Choosing operators to bound an ionization energy: the π and unpaired electrons of CH₂=CH···Cl···NH₂ with Cl 2.19 Å from C2 and 2.14 Å from N

The reacting complex CH₂=CH···Cl···NH₂, with Cl 2.19 Å from C2 and 2.14 Å from N, in a straight line. Bond lengths in Å: C2–C3 1.32. We keep 5 electrons in 4 localized ROHF/6-31G orbitals of the doublet, and freeze the other 36. Filled in the mean field: 1 = p(Cl), 2 = π(C2–C3). Half filled: 3 = p(N). Empty: 4 = π*(C2–C3).

Let a_p and b_p remove an up and a down electron from orbital p, and E_pq = a_p†a_q + b_p†b_q. Then H = Σ h_pq E_pq + ½ Σ (pq|rs) (E_pq E_rs − δ_qr E_ps) is defined by these rounded integrals, with h_pq = h_qp and (pq|rs) = (qp|rs) = (rs|pq). Any others are set to zero. That can drop small repulsion integrals, apart from their mean field, which we add to h. With that and the rounding, this H is only a model of the active space. Energies are in millihartree.
h11 = −1592, h22 = −1380, h33 = −1205, h44 = −1088, h12 = −26, h13 = 5, h14 = 10, h24 = −83, h34 = 4
(11|11) = 524, (11|22) = 194, (11|33) = 244, (11|44) = 197, (22|22) = 455, (22|33) = 130, (22|44) = 467, (33|33) = 614, (33|44) = 133, (44|44) = 501
(13|13) = 4, (14|14) = 3, (24|24) = 142, (34|34) = 2
(11|13) = −13, (11|14) = −25, (11|24) = 31, (22|12) = −2, (22|13) = −4, (22|14) = 16, (22|23) = 2, (22|24) = 5, (22|34) = −2, (33|13) = 15, (33|14) = −9, (33|23) = −2, (33|24) = 16, (33|34) = 3, (44|12) = −2, (44|13) = −4, (44|14) = 17, (44|23) = 2, (44|34) = −2
(12|24) = 9, (14|24) = −3

Let E₁ be the lowest energy of this finite-basis H for 5 electrons with total spin 1/2 (sector 1), and E₂ that for 4 electrons with total spin 0 (sector 2), in the same orbitals. To bound E₂ − E₁ we need both energies from both sides. ⟨H⟩ is linear in the moments γ_pq = ⟨E_pq⟩ and Γ(pq|rs) = ⟨E_pq E_rs⟩ − δ_qr γ_ps, the spin-free one- and two-electron reduced density matrices (RDMs). As H is real, we can take the state to be real, with γ_pq = γ_qp and Γ(pq|rs) = Γ(rs|pq) = Γ(qp|sr). Minimizing ⟨H⟩ over all values of the moments that meet a chosen set of necessary conditions is a semidefinite program, and gives a lower bound (the variational 2-RDM method, or bootstrap).

Our operators are the excitations E_pq, the triplet excitations M_pq = √6 b_p†a_q, the singlet pairs S_pq = b_q a_p + b_p a_q, the triplet pairs T_pq = √6 a_q a_p, the hole pairs S† and T†, and c_p = √2 a_p and c†. The square roots only clear fractions. Averaging a state over all directions of its spin leaves γ and Γ unchanged, so we always do so, for trial states too. Then γ and Γ determine the averages of our operators' products. Normal ordering gives
⟨E_pq†E_rs⟩ = δ_pr γ_qs + Γ(qp|rs)
⟨M_pq†M_rs⟩ = 3δ_pr γ_qs − Γ(qp|rs) − 2Γ(qs|rp)
⟨S_pq†S_rs⟩ = Γ(pr|qs) + Γ(ps|qr)
⟨T_pq†T_rs⟩ = Γ(pr|qs) − Γ(ps|qr)
For holes, add 2δ_pq w_rs + 2δ_rs w_pq − δ_ps w_rq − δ_rq w_ps to each Γ(pq|rs), where w = δ − γ.

The N-representability conditions that we impose are:
- Sum rules, two for the number of electrons and one for the total spin: in sector 1, Σ γ_pp = 5, Σ_r Γ(pq|rr) = 4γ_pq and Σ Γ(pq|qp) = −4, and in sector 2, Σ γ_pp = 4, Σ_r Γ(pq|rr) = 3γ_pq and Σ_r Γ(pr|rq) = 0.
- Box bounds: 0 ≤ γ_pp ≤ 2, 0 ≤ Γ(pp|qq) ≤ 4, and any other γ is within ±1 and Γ within ±2.
- ⟨A†A⟩ ≥ 0 for each single operator A above.
- The square O†O has ⟨O†O⟩ ≥ 0 for every real combination O of the operators in a chosen basis, so that their moment matrix ⟨A†B⟩ is positive semidefinite. It has a block for each type of operator, and the constant 1 counts as type E. Complete blocks give the P (S, T), Q (S†, T†) and G (E, M) conditions.

This H is small enough to diagonalize, so we do that first. To make a trial state for each sector, we take the main kets of its exact lowest state, and optimize and round their amplitudes. Each trial state, which we don't normalize, gives an upper bound. In its kets, pq creates the singlet pair a_p†b_q† + a_q†b_p†, pp creates a_p†b_p†, and a lone p creates a_p†.
ψ₁ = 100|11 22 3⟩ − 21|11 44 3⟩ − |12 44 3⟩
Its energy is U₁ ≈ −4680.260, and its correlation energy, counted from its first ket, is 30. The orbitals hold 2.00, 1.92, 1.00 and 0.08 electrons.

ψ₂ = 20|11 23⟩ − 20|13 22⟩ − 13|11 22⟩ + 4|13 44⟩ + 3|11 44⟩ + 2|14 23⟩
Its energy is U₂ ≈ −4274.104. The orbitals hold 1.54, 1.51, 0.90 and 0.05 electrons. We also solve each sector with complete blocks beforehand, and use those bounds and the exact energies to decide when to stop.

Each sector's gap is its U minus its lower bound, a gain is a rise of that bound, and the window on E₂ − E₁ is the sum of the two gaps. We use one basis for both sectors. We start from 41 operators, and add 3 by a quick search in sector 1 that, after each solve, takes the candidate with the highest estimated gain per operator. That gives this basis:
Complete blocks: c, c†
Block E: all but E21, E23, E32, E41 and E43
Block M: M11, M13, M22, M24, M31, M33, M42, M44
Block S: all but S12, S14, S23 and S34
Block S†: all but S12†, S14†, S23† and S34†
Block T: T13, T24
Block T†: T13†, T24†
The bounds are then −4705.97 and −4334.1.

At each step we look for single operators or groups of up to three that would rule out either sector's minimizer, and shortlist them by cheap estimates that use the trial states. We try each candidate by solving both sectors again, and keep the one that narrows the window most per operator. Those that we show or work through are picked afterwards: the winner, the best for each sector alone, and a sample that favours the better ones. We give each with the lowest eigenvalue that its block would have at each sector's minimizer. It can gain only where that is negative. Choices are made before rounding, and ties or very near ties are broken arbitrarily. Gains, losses and computed bounds follow from the rounded gaps, so a very small gain or loss shows as zero. Moments, matrix entries, weights and other diagnostics are each rounded from unrounded values, so they can disagree in the last digits, or show as zero when small. Numbers are computed in floating point unless they are called proved. Proved bounds are rounded outwards, and their differences come from the printed numbers. By the minimizer we mean the optimal moments, taken near their analytic centre if they aren't unique.

The dual solution is a certificate: it writes ⟨H⟩ as the bound plus nonnegative terms, such as weighted squares. A term's slack is its value in ψ, so the slacks add up to the gap and show where the bound, or ψ, falls short. In a tight certificate, an operator's square can therefore have a large weight only if the operator nearly annihilates ψ. A certificate's split into squares isn't unique, so squares that we quote in different places can come from different splits.

Step 1. The gaps are 25.71 and 60.0. We try 16 candidates, and show 8.
The minimizer in sector 2 has Γ(23|33) = 2 (0.00 in ψ₂; coefficient −4 in ⟨H⟩, counting every term with this moment), Γ(22|23) = −2 (−0.28 in ψ₂; coefficient 4 in ⟨H⟩), γ22 = 1.61, γ23 = −0.16, γ33 = 0.90, Γ(22|22) = 1.30, Γ(22|33) = 1.47, Γ(23|32) = −0.23 and Γ(33|33) = 0.00. For O = E23 − 0.9 E33 + 0.6 E22,
⟨O†O⟩ = [γ33 + Γ(23|32)] + 0.81[γ33 + Γ(33|33)] + 0.36[γ22 + Γ(22|22)] − 1.8Γ(23|33) + 1.2[γ23 + Γ(22|23)] − 1.08Γ(22|33) = 0.67 + 0.73 + 1.05 − 3.60 − 2.59 − 1.59 = −5.33, against 0.45 in ψ₂.
add | eigenvalue in sector 1 | in sector 2 | gain in sector 1 | in sector 2
E21 | −0.12 | −1.0 | 1.45 | 24.9
E23 | −3.8 | −3.6 | 23.97 | 22.2
M14 | −0.32 | −1.4 | 1.43 | 11.5
M23 | −7.8 | −7.6 | 22.54 | 21.8
M34 | −3.8 | −3.8 | 7.62 | 8.5
S23 | −4.5 | −4.6 | 12.32 | 13.8
S12† | −1.7 | −1.7 | 6.95 | 20.0
T12† | −1.6 | −2.0 | 6.84 | 10.0
We keep E23, which moves an electron from p(N) to π(C2–C3). Since E23 puts an electron into the nearly full π(C2–C3), it nearly annihilates ψ₁, and its square averages to only 0.042 there. The new certificate in sector 1 has E23 in the square of E22 + E44 + 0.1 E23 − 2.98 + …, with weight 41.

Step 2. The gaps are 1.743 and 37.8. We try 23 candidates, and show 9.
The minimizer in sector 1 has Γ(13|23) = 0.14 (0.00 in ψ₁; coefficient 0 in ⟨H⟩), γ22 = 1.91, γ33 = 1.003, Γ(13|31) = −0.999 and Γ(23|32) = −0.92. For O = E13 − 0.1 E32,
⟨O†O⟩ = [γ33 + Γ(13|31)] + 0.01[γ22 + Γ(23|32)] − 0.2Γ(13|23) = 0.0040 + 0.0099 − 0.0280 = −0.0141, against 0.010 in ψ₁.
add | eigenvalue 1 | eigenvalue 2 | gain 1 | gain 2
E21 | −0.12 | −1.0 | 1.478 | 25.4
E32 | −0.058 | −0.12 | 0.053 | 1.4
M12 | −0.17 | −1.5 | 1.481 | 8.1
M14 | −0.32 | −1.4 | 1.458 | 12.0
M21 | −0.11 | −1.1 | 1.168 | 4.1
S12† | −0.32 | −0.94 | 1.360 | 12.3
T34 | 0.0033 | −0.48 | 0.000 | 2.6
T14† | −0.039 | −0.15 | 0.393 | 1.4
T23† | −0.010 | −0.16 | 0.037 | 1.1
We keep E21, which moves an electron from p(Cl) to π(C2–C3).

Step 3. The gaps are 0.265 and 12.38. We try 20 candidates, and show 7.
Sector 2. Slack in each block or other part of the certificate, leaving out any that rounds to zero: E 6.6, S 1.5, S† 3.7, T 0.3, T† 0.3.
Sector 2. Terms with most slack, taking at most one from each block: the square of E11 + 0.83 E33 − 0.77 E14 − 2.38 + … with weight 59 has 4.3; the square of S22† + 0.16 S44† + 0.06 S11† + … with weight 58 has 2.8; the square of S44 + 0.46 S24 + 0.27 S22 + 0.12 S33 + … with weight 69 has 1.1.
The minimizer in sector 1 has Γ(12|22) = 0.023 (0.000 in ψ₁; coefficient −4 in ⟨H⟩), γ22 = 1.913, Γ(11|22) = 3.824, Γ(12|21) = −1.91 and Γ(22|22) = 1.913. For O = M12 + M22,
⟨O†O⟩ = [3γ22 − 2Γ(11|22) − Γ(12|21)] + [3γ22 − 3Γ(22|22)] − 6Γ(12|22) = 0.001 + 0.000 − 0.138 = −0.137, against 0.001 in ψ₁.
add | eigenvalue 1 | eigenvalue 2 | gain 1 | gain 2
M12 | −0.073 | −0.046 | 0.117 | 0.02
M14 | −0.062 | −0.22 | 0.118 | 0.97
M41 | −0.0045 | −0.0016 | 0.121 | 0.00
S12 | −0.077 | −0.47 | 0.126 | 1.44
S14† | −0.025 | −0.23 | 0.116 | 2.98
S23† | −0.028 | −0.47 | 0.001 | 1.10
T23† | −0.00092 | −0.032 | 0.003 | 0.27
We keep S14†, which puts a singlet pair into p(Cl) and π*(C2–C3). The operator S14† + S24† puts an electron into the combination of orbitals φ1 + φ2 (where φ_p is orbital p), which already holds 1.96 electrons. So its square averages to only 0.022 in ψ₂, against 0.46 for S14† alone. The new certificate in sector 2 has S14† in the square of S11† − 0.98 S22† − 0.28 S14† − 0.14 S24† + …, with weight 26, and its cross terms with S14† supply −30 of the coefficient −50 of Γ(11|14) in ⟨H⟩.

Step 4. The gaps are 0.149 and 9.40. We try 25 candidates, and show 10.
Sector 1. Terms with most slack: the square of E22 − 0.99 E24 + 0.98 E44 − 2.02 + … with weight 89 has 0.056; the square of M22 + 0.53 M11 + 0.03 M24 + … with weight 54 has 0.027.
The minimizer in sector 2 has γ23 = −0.19 (−0.28 in ψ₂; coefficient 0 in ⟨H⟩). For A = T13†, B = T12† and C = T34†,
⟨A†A⟩ = 6 − 3γ11 − 3γ33 + Γ(11|33) − Γ(13|31) = 0.000
⟨A†B⟩ = −3γ23 + Γ(11|23) − Γ(12|31) = −0.070, ⟨B†B⟩ = 6 − 3γ11 − 3γ22 + Γ(11|22) − Γ(12|21) = 0.14
⟨A†C⟩ = 3γ14 + Γ(13|34) − Γ(14|33) = 0.24, ⟨B†C⟩ = Γ(13|24) − Γ(14|23) = 0.20, ⟨C†C⟩ = 6 − 3γ33 − 3γ44 + Γ(33|44) − Γ(34|43) = 3.20
So O = A + 0.5B − 0.1C has ⟨O†O⟩ = −0.071, against 0.027 in ψ₂.
add | eigenvalue 1 | eigenvalue 2 | gain 1 | gain 2
E41 | −0.00039 | −0.017 | 0.034 | 0.27
E43 | −0.027 | −0.0075 | 0.001 | 0.03
M14 | −0.025 | −0.026 | 0.052 | 0.01
M21 | −0.00083 | −0.15 | 0.025 | 0.18
S12 | −0.044 | −0.22 | 0.021 | 0.68
S12, S23 | −0.085 | −0.25 | 0.029 | 0.76
T12, T34 | 0.0013 | −0.057 | 0.000 | 0.52
T14 | 0.0003 | −0.018 | 0.000 | 0.04
T12†, T34† | −0.029 | −0.057 | 0.028 | 0.52
T14† | −0.0032 | −0.000013 | 0.007 | 0.00
We keep S12, which takes a singlet pair from p(Cl) and π(C2–C3). The new certificate in sector 2 has S12 in the square of S44 − 0.83 S24 + 0.3 S22 − 0.03 S12 + …, with weight 75, and its cross terms with S12 supply −2.5 of the coefficient −4 of Γ(12|22) in ⟨H⟩.

Step 5. The gaps are 0.128 and 8.72. We try 22 candidates, and show 6.
The minimizer in sector 2 has Γ(23|24) = 0.57 (0.00 in ψ₂; coefficient 0 in ⟨H⟩), γ22 = 1.48, γ44 = 0.08, Γ(23|32) = 0.08 and Γ(24|42) = 0.00. For O = E24 − 0.3 E32,
⟨O†O⟩ = [γ44 + Γ(24|42)] + 0.09[γ22 + Γ(23|32)] − 0.6Γ(23|24) = 0.080 + 0.140 − 0.342 = −0.122, against 0.19 in ψ₂.
add | eigenvalue 1 | eigenvalue 2 | gain 1 | gain 2
E32 | −0.020 | −0.20 | 0.009 | 0.27
M14 | −0.039 | −0.12 | 0.081 | 0.28
S14 | −0.00033 | −0.062 | 0.015 | 0.31
T12, T23 | −0.0042 | −0.033 | 0.000 | 0.79
T14†, T23† | −0.0081 | −0.050 | 0.034 | 0.19
T34† | −0.033 | −0.018 | 0.007 | 0.53
We keep T34†, which puts a triplet pair into p(N) and π*(C2–C3). The new certificate in sector 2 has T34† in the square of T13† − 0.03 T34† + …, with weight 71.

Step 6. The gaps are 0.121 and 8.19. We try 24 candidates, and show 6.
The minimizer in sector 2 has Γ(12|31) = 0.18 (0.28 in ψ₂; coefficient 0 in ⟨H⟩) and γ23 = −0.21 (−0.28 in ψ₂; coefficient 0 in ⟨H⟩). For A = S12†, B = S33† and C = S13†,
⟨A†A⟩ = 2 − γ11 − γ22 + Γ(11|22) + Γ(12|21) = 0.03
⟨A†B⟩ = 2Γ(13|23) = −0.01, ⟨B†B⟩ = 4 − 4γ33 + 2Γ(33|33) = 0.46
⟨A†C⟩ = −γ23 + Γ(11|23) + Γ(12|31) = −0.14, ⟨B†C⟩ = −2γ13 + 2Γ(13|33) = −0.64, ⟨C†C⟩ = 2 − γ11 − γ33 + Γ(11|33) + Γ(13|31) = 0.89
So O = A + 0.9B + 0.7C has ⟨O†O⟩ = −0.18, against 0.036 in ψ₂.
add | eigenvalue 1 | eigenvalue 2 | gain 1 | gain 2
E32 | −0.048 | −0.19 | 0.002 | 0.19
E41 | −0.00025 | −0.045 | 0.021 | 0.24
M12 | −0.0073 | −0.16 | 0.060 | 0.25
M14 | −0.0088 | −0.16 | 0.074 | 0.50
S12† | −0.023 | −0.13 | 0.007 | 0.69
T14† | −0.0046 | −0.034 | 0.030 | 0.26
We keep S12†, which puts a singlet pair into p(Cl) and π(C2–C3).

Step 7. The gaps are 0.114 and 7.50. We try 23 candidates, and show 9.
Sector 1. Slack by part: E 0.056, M 0.028, S 0.007, S† 0.008, c† 0.015.
Sector 2. The off-diagonal moments that lower the minimizer's energy most, relative to ψ₂, are Γ(24|24) = −0.27 (−0.22 in ψ₂; coefficient 142 in ⟨H⟩), Γ(11|24) = 0.00 (0.04 in ψ₂; coefficient 62 in ⟨H⟩) and Γ(11|14) = 0.12 (0.09 in ψ₂; coefficient −50 in ⟨H⟩).
The minimizer in sector 1 has Γ(24|24) = −0.408 (−0.402 in ψ₁; coefficient 142 in ⟨H⟩). For A = M24, B = M44, C = M42 and D = M41,
⟨A†A⟩ = 3γ44 − 2Γ(22|44) − Γ(24|42) = 0.26153
⟨A†B⟩ = −3Γ(24|44) = −0.00228, ⟨B†B⟩ = 3γ44 − 3Γ(44|44) = 0.00035
⟨A†C⟩ = −3Γ(24|24) = 1.22407, ⟨B†C⟩ = 3γ24 − 3Γ(24|44) = −0.01199, ⟨C†C⟩ = 3γ22 − 2Γ(22|44) − Γ(24|42) = 5.7374
⟨A†D⟩ = −3Γ(14|24) = −0.0514, ⟨B†D⟩ = 3γ14 − 3Γ(14|44) = −0.009, ⟨C†D⟩ = 3γ12 − 2Γ(12|44) − Γ(14|42) = 0.002, ⟨D†D⟩ = 3γ11 − 2Γ(11|44) − Γ(14|41) = 5.74
So O = A − 0.4B − 0.214C + 0.01D has ⟨O†O⟩ = −0.00019, against 0.000092 in ψ₁.
add | eigenvalue 1 | eigenvalue 2 | gain 1 | gain 2
E43 | −0.025 | −0.033 | 0.001 | 0.16
M14 | −0.010 | −0.059 | 0.074 | 0.19
M23 | −0.16 | −0.24 | 0.001 | 0.38
M32, M34 | −0.21 | −0.56 | 0.001 | 0.09
M41 | −0.00029 | −0.010 | 0.009 | 0.01
S14 | −0.00042 | −0.035 | 0.023 | 0.53
S23† | −0.082 | −0.11 | 0.004 | 0.51
T14, T23, T34 | −0.0058 | −0.054 | 0.000 | 0.09
T12† | −0.0048 | −0.00070 | 0.022 | 0.00
We keep S14, which takes a singlet pair from p(Cl) and π*(C2–C3). Since S14 takes an electron from the nearly empty π*(C2–C3), it nearly annihilates ψ₂, and its square averages to only 0.045 there. The new certificate in sector 2 has S14 in the square of S24 + 0.11 S33 − 0.1 S14 − 0.04 S22 + …, with weight 202, and its cross terms with S14 supply 2.9 of the coefficient 18 of Γ(12|42) in ⟨H⟩.

Step 8. The gaps are 0.091 and 6.97. We try 26 candidates, and show 10.
Sector 1. Terms with most slack: the square of M22 − 0.29 M44 + 0.27 M11 + 0.03 M24 + … with weight 36 has 0.025; the square of S44 − 0.71 S24 + 0.21 S22 + 0.09 S14 + … with weight 55 has 0.019; the square of E22 + 0.98 E44 + 0.38 E12 − 2.35 + … with weight 148 has 0.013.
The minimizer in sector 1 has Γ(23|42) = 0.041 (0.00 in ψ₁; coefficient 0 in ⟨H⟩), γ22 = 1.913, γ44 = 0.087, Γ(22|22) = 1.913, Γ(22|34) = 0.003, Γ(33|44) = 0.09 and Γ(34|43) = −0.06. For O = M22 + 0.5 M34,
⟨O†O⟩ = [3γ22 − 3Γ(22|22)] + 0.25[3γ44 − 2Γ(33|44) − Γ(34|43)] − [Γ(22|34) + 2Γ(23|42)] = 0.000 + 0.035 − 0.085 = −0.050, against 0.032 in ψ₁.
add | eigenvalue 1 | eigenvalue 2 | gain 1 | gain 2
M14 | −0.0087 | −0.051 | 0.052 | 0.04
M23 | −0.14 | −0.39 | 0.002 | 0.29
M34 | −0.080 | −0.055 | 0.000 | 0.01
M41 | −0.00019 | −0.0056 | 0.006 | 0.01
S23† | −0.040 | −0.10 | 0.002 | 0.40
S34† | −0.11 | −0.48 | 0.001 | 0.20
T14, T23, T34 | −0.016 | −0.062 | 0.000 | 0.18
T23 | 0.0005 | −0.031 | 0.000 | 0.12
T23, T34 | −0.015 | −0.053 | 0.000 | 0.17
T12†, T14† | −0.0064 | −0.058 | 0.052 | 0.23
We keep S23†, which puts a singlet pair into π(C2–C3) and p(N). The operator S23† + S13† puts an electron into the combination of orbitals φ2 + φ1, which already holds 1.96 electrons. So its square averages to only 0.084 in ψ₂, against 0.92 for S23† alone. The new certificate in sector 2 has S23† in the square of S11† − 0.7 S13† − 0.66 S12† − 0.27 S23† + …, with weight 5.9.

Step 9. The gaps are 0.089 and 6.57. We try 19 candidates, and show 10.
The minimizer in sector 2 has γ34 = −0.04 (0.00 in ψ₂; coefficient 8 in ⟨H⟩) and Γ(11|33) = 1.29 (1.34 in ψ₂). For A = T13†, B = T14† and C = T24†,
⟨A†A⟩ = 6 − 3γ11 − 3γ33 + Γ(11|33) − Γ(13|31) = 0.004
⟨A†B⟩ = −3γ34 + Γ(11|34) − Γ(13|41) = 0.063, ⟨B†B⟩ = 6 − 3γ11 − 3γ44 + Γ(11|44) − Γ(14|41) = 1.27
⟨A†C⟩ = Γ(12|34) − Γ(14|32) = 0.009, ⟨B†C⟩ = −3γ12 + Γ(12|44) − Γ(14|42) = −1.23, ⟨C†C⟩ = 6 − 3γ22 − 3γ44 + Γ(22|44) − Γ(24|42) = 1.26
So O = A − 0.6B − 0.5C has ⟨O†O⟩ = −0.046, against 0.030 in ψ₂.
add | eigenvalue 1 | eigenvalue 2 | gain 1 | gain 2
E41 | −0.000080 | −0.0038 | 0.002 | 0.14
E43 | −0.0038 | −0.022 | 0.001 | 0.22
M12 | −0.0079 | −0.0028 | 0.044 | 0.00
M14 | −0.0083 | −0.013 | 0.051 | 0.00
M23 | −0.012 | −0.24 | 0.001 | 0.10
M43 | −0.010 | −0.023 | 0.001 | 0.02
S34† | −0.0035 | −0.41 | 0.001 | 0.19
T23 | 0.0009 | −0.036 | 0.000 | 0.19
T34 | −0.0029 | 0.0015 | 0.000 | 0.00
T14† | −0.0051 | −0.042 | 0.044 | 0.33
We keep T14†, which puts a triplet pair into p(Cl) and π*(C2–C3). The operator T14† + T24† puts an electron into the combination of orbitals φ1 + φ2, which already holds 1.96 electrons. So its square averages to only 0.013 in ψ₂, against 1.3 for T14† alone. The new certificate in sector 2 has T14† in the square of T13† − 0.06 T14† − 0.05 T34† − 0.021 T24†, with weight 60.

With 9 operators added, the gaps are 0.045 and 6.24. We stop here, because little is left to gain in this way. Complete blocks would leave 0.031 and 5.25. This is what each of the earlier choices is now worth:
operators | loss in sector 1 if removed | in sector 2
E23 | 0.005 | 1.39
E21 | 0.015 | 1.45
S14† | 0.004 | 1.69
S12 | 0.059 | 1.53
T34† | 0.005 | 0.62
S12† | 0.009 | 0.46
S14 | 0.036 | 0.43
S23† | 0.001 | 0.57

The sum-of-squares certificate for the conditions that we chose, rounded to rational numbers and verified in exact arithmetic, proves E₁ ≥ −4680.306. These are some of its main squares:
weight | operator | slack
356 | E44 + E22 + 0.46 E11 − 2.92 + … | 0.008
136 | S44 + 0.21 S22 − 0.08 S24 + 0.03 S14 + … | 0.016
28 | S22† + 0.21 S44† + 0.13 S14† + … | 0.001
22 | E14 − 0.6 E12 + 0.32 E24 + 0.37 + … | 0.001
The sum E22 + E44 counts the electrons in π(C2–C3) and π*(C2–C3) together, and that number fluctuates much less than its parts: its variance is 0.0002 in ψ₁, against 0.16 for E44 alone.

The sum-of-squares certificate for the conditions that we chose, rounded to rational numbers and verified in exact arithmetic, proves E₂ ≥ −4280.35. These are some of its main squares:
weight | operator | slack
109 | E33 + 0.51 E11 − 0.29 E12 − 1.58 + … | 0.4
93 | S44 + 0.26 S22 − 0.03 S14 − 0.03 S12 + … | 0.4
60 | S22† + 0.13 S44† − 0.1 S12† + 0.07 S14† + … | 2.7
8.6 | M11 + M22 + 0.99 M33 + 0.34 M24 + … | 0.2
To see why E33 and the constant go together, note that E33|11 23⟩ = |11 23⟩. So this ket of ψ₂ is annihilated by E33 − 1. Its square averages to 0.10 in ψ₂, against 0.90 for E33 alone.

With the trial states, we have proved −4680.31 ≤ E₁ ≤ −4680.26 and −4280.35 ≤ E₂ ≤ −4274.10, and so 399.91 ≤ E₂ − E₁ ≤ 406.21. In particular, sector 1 is the lower. This holds for this rounded H, and is not a bound for the real molecule. Our earlier diagonalization gave E₂ − E₁ ≈ 405.24.